Pairing of 46 active neutrons in the orbits above ²⁰⁸Pb: quasi-spin bounds

Above a frozen core, the model keeps six levels (g9/2, i11/2, j15/2, d5/2, s1/2, g7/2) at ε = 0, 0.8, 1.4, 1.6, 2, 2.5 MeV, with room for Ω = 5, 6, 8, 3, 1, 4 time-reversed pairs. All 46 neutrons are paired (seniority 0). With p_j pairs in level j, and S₊ = Σ S_j₊ creating a pair in any state,
H = 1.6 p₂ + 2.8 p₃ + 3.2 p₄ + 4 p₅ + 5 p₆ − G S₊S₋, G = 0.1 MeV.
Bound the lowest energy E in this sector.

Bounds are rounded outwards (lower ones down, upper ones up), and the terms that go into them to the safe side. Gaps come from the printed numbers, unless stated otherwise.

The levels are quasi-spins 5/2, 3, 4, 3/2, 1/2, 2, with S_j₊S_j₋ = p_j(Ω_j − p_j + 1). The Fermi sea p = (5, 6, 8, 3, 1, 0) gives E ≤ 45.6 − 0.1·(5·1 + 6·1 + 8·1 + 3·1 + 1·1) = 43.3. The total quasi-spin is ≤ 27/2, so its Casimir gives S₊S₋ ≤ 23·5 = 115 and E ≥ 45.6 − 0.1·115 = 34.1. The state φ that attains 115 fills each level to 23/27, and has energy (23/27)·65.6 − 11.5 ≤ 44.382.

Hole pairs as bosons. The full levels have Σ 2ε_jΩ_j = 65.6, and S₊S₋ = S₋S₊ + 19. Since Ω_j − p_j ≥ S_j₋S_j₊/Ω_j, Cauchy–Schwarz shows that each of the 4 missing pairs takes away at most z, for any z > 5 with G Σ Ω_j/(z − 2ε_j) ≤ 1. At z = 6.0475 that sum is 0.1·(5/6.0475 + 6/4.4475 + 8/3.2475 + 3/2.8475 + 1/2.0475 + 4/1.0475) < 1, so E ≥ 65.6 − 1.9 − 4·6.0475 ≥ 39.510.

Two-level pieces. Write H as a sum of five pieces, each with one step of the spectrum and a share of G, so that E is at least the sum of their minima. With q pairs above level k, a piece is tridiagonal in q, for two quasi-spins that Perron–Frobenius makes maximal.
k | piece | quasi-spins | q | lowest ≥
1 | 1.6 q − 0.001 S₊S₋ | 5/2, 11 | 18 to 22 | 28.7047
2 | 1.2 q − 0.019 S₊S₋ | 11/2, 8 | 12 to 16 | 12.8830
3 | 0.4 q − 0.014 S₊S₋ | 19/2, 4 | 4 to 8 | 0.7409
4 | 0.8 q − 0.03 S₊S₋ | 11, 5/2 | 1 to 5 | −0.6746
5 | 1 q − 0.036 S₊S₋ | 23/2, 2 | 0 to 4 | −1.4892
Piece 1 has diagonal (28.705, 30.316, 31.931, 33.55, 35.173) and off-diagonal −0.001·(√380, √480, √378, √176). Shifted by −28.7047, its pivots are 0.000300, 0.345, 3.22, 4.85, 6.5 > 0.
Piece 2 has diagonal (13.051, 14.232, 15.489, 16.822, 18.231) and off-diagonal −0.019·(√572, √840, √810, √512). Shifted by −12.8830, its pivots are 0.168, 0.120, 0.0765, 0.116, 3.8 > 0.
Piece 3 has diagonal (1.054, 1.216, 1.434, 1.708, 2.038) and off-diagonal −0.014·(√380, √648, √714, √512). Shifted by −0.7409, its pivots are 0.313, 0.237, 0.158, 0.0797, 0.038 > 0.
Summing all five, E ≥ 40.164.

Cauchy–Schwarz. Here the hole ordering S₊S₋ = S₋S₊ + 19 does better. With weights w = 0.09, 0.152, 0.29, 0.127, 0.064, 0.277 of sum 1, S₋S₊ ≤ Σ S_j₋S_j₊/w_j, so H ≥ Σ f_j(p_j) − 1.9 with convex f_j:
f₁ = −(0.1/0.09)(p + 1)(5 − p), increments −3.333, −1.111, 1.111, 3.333, 5.556
f₂ = 1.6 p − (0.1/0.152)(p + 1)(6 − p), increments −1.032, 0.284, 1.600, 2.916, 4.232, 5.547
f₃ = 2.8 p − (0.1/0.29)(p + 1)(8 − p), increments 0.731, 1.421, 2.110, 2.800, 3.490, 4.179, 4.869, 5.559
f₄ = 3.2 p − (0.1/0.127)(p + 1)(3 − p), increments 2.413, 3.987, 5.562
f₅ = 4 p − (0.1/0.064)(p + 1)(1 − p), increments 5.563
f₆ = 5 p − (0.1/0.277)(p + 1)(4 − p), increments 4.278, 5.000, 5.722, 6.444
The 23 smallest increments end at 5.559 (next: 5.562) and give p = (5, 6, 8, 2, 0, 2), so E ≥ 0 + 9.6 + 22.4 + 4.0377 − 1.5625 + 7.8339 − 1.9 ≥ 40.409.

Barta. No off-diagonal element of H is positive, so E is at least the least local energy Hψ/ψ of any ψ > 0. With the amplitude Π x_j^p_j on each placement of the 23 pairs, Hψ/ψ = Σ 2ε_j p_j − G[23 + (Σ p_j/x_j)(Σ (Ω_j − p_j) x_j)]. For x = 1, 0.735, 0.537, 0.469, 0.348, 0.173, the five lowest of the 104 fillings p and the highest are
(5, 6, 5, 3, 0, 4): 53.2 − 0.1·(23 + 51.9923·1.959) ≥ 40.714
(5, 6, 4, 3, 1, 4): 54.4 − 0.1·(23 + 53.0036·2.148) ≥ 40.714
(5, 6, 8, 3, 1, 0): 45.6 − 0.1·(23 + 37.331·0.692) ≥ 40.716
(5, 6, 8, 0, 0, 4): 52 − 0.1·(23 + 51.1823·1.755) ≥ 40.717
(1, 6, 8, 3, 1, 4): 65.6 − 0.1·(23 + 56.4524·4) ≥ 40.719
(3, 6, 8, 3, 1, 2): 55.6 − 0.1·(23 + 46.8917·2.346) ≥ 42.299
So E ≥ 40.714.

The projected BCS state (S₁₊ + 0.7 S₂₊ + 0.49 S₃₊ + 0.41 S₄₊ + 0.28 S₅₊ + 0.15 S₆₊)²³|0⟩/23! has a squared norm of about 1.21×10⁻⁹, the t²³ coefficient of (1 + t)⁵ (1 + 0.49 t)⁶ (1 + 0.2401 t)⁸ (1 + 0.1681 t)³ (1 + 0.0784 t) (1 + 0.0225 t)⁴. It has ⟨p⟩ ≈ 4.89, 5.72, 7.27, 2.62, 0.754, 1.75 and, from unrounded values, Σ 2ε_j⟨p_j⟩ ≤ 49.64823 and ⟨S₊S₋⟩ ≥ 84.04246, so E ≤ 49.64823 − 0.1·84.04246 ≤ 41.2440. Barta's least and greatest local energies Hψ/ψ for a converged ψ > 0 (104 components, 20 ms) give 41.2346 ≤ E ≤ 41.2347, with ⟨p⟩ ≈ 4.89, 5.73, 7.26, 2.63, 0.756, 1.74. That upper bound is a gain of 2.0653 MeV on the sea, of which this projected state misses 0.45%.

The column G = 0.1 gives the gap from each lower bound above to 41.2347, as a share of that gain. The other two use their own gains, and retuned, unrounded bounds.
method | G = 0.025 | G = 0.1 | G = 0.4 | time
Casimir | 7452% | 345% | 35% | <1 ms
bosons | 4.9% | 84% | 18% | 0.2 s
two-level pieces | 220% | 52% | 2.1% | 0.1 s
Cauchy–Schwarz | 0.30% | 40% | 18% | 80 ms
Barta | 256% | 25% | 0.39% | 50 ms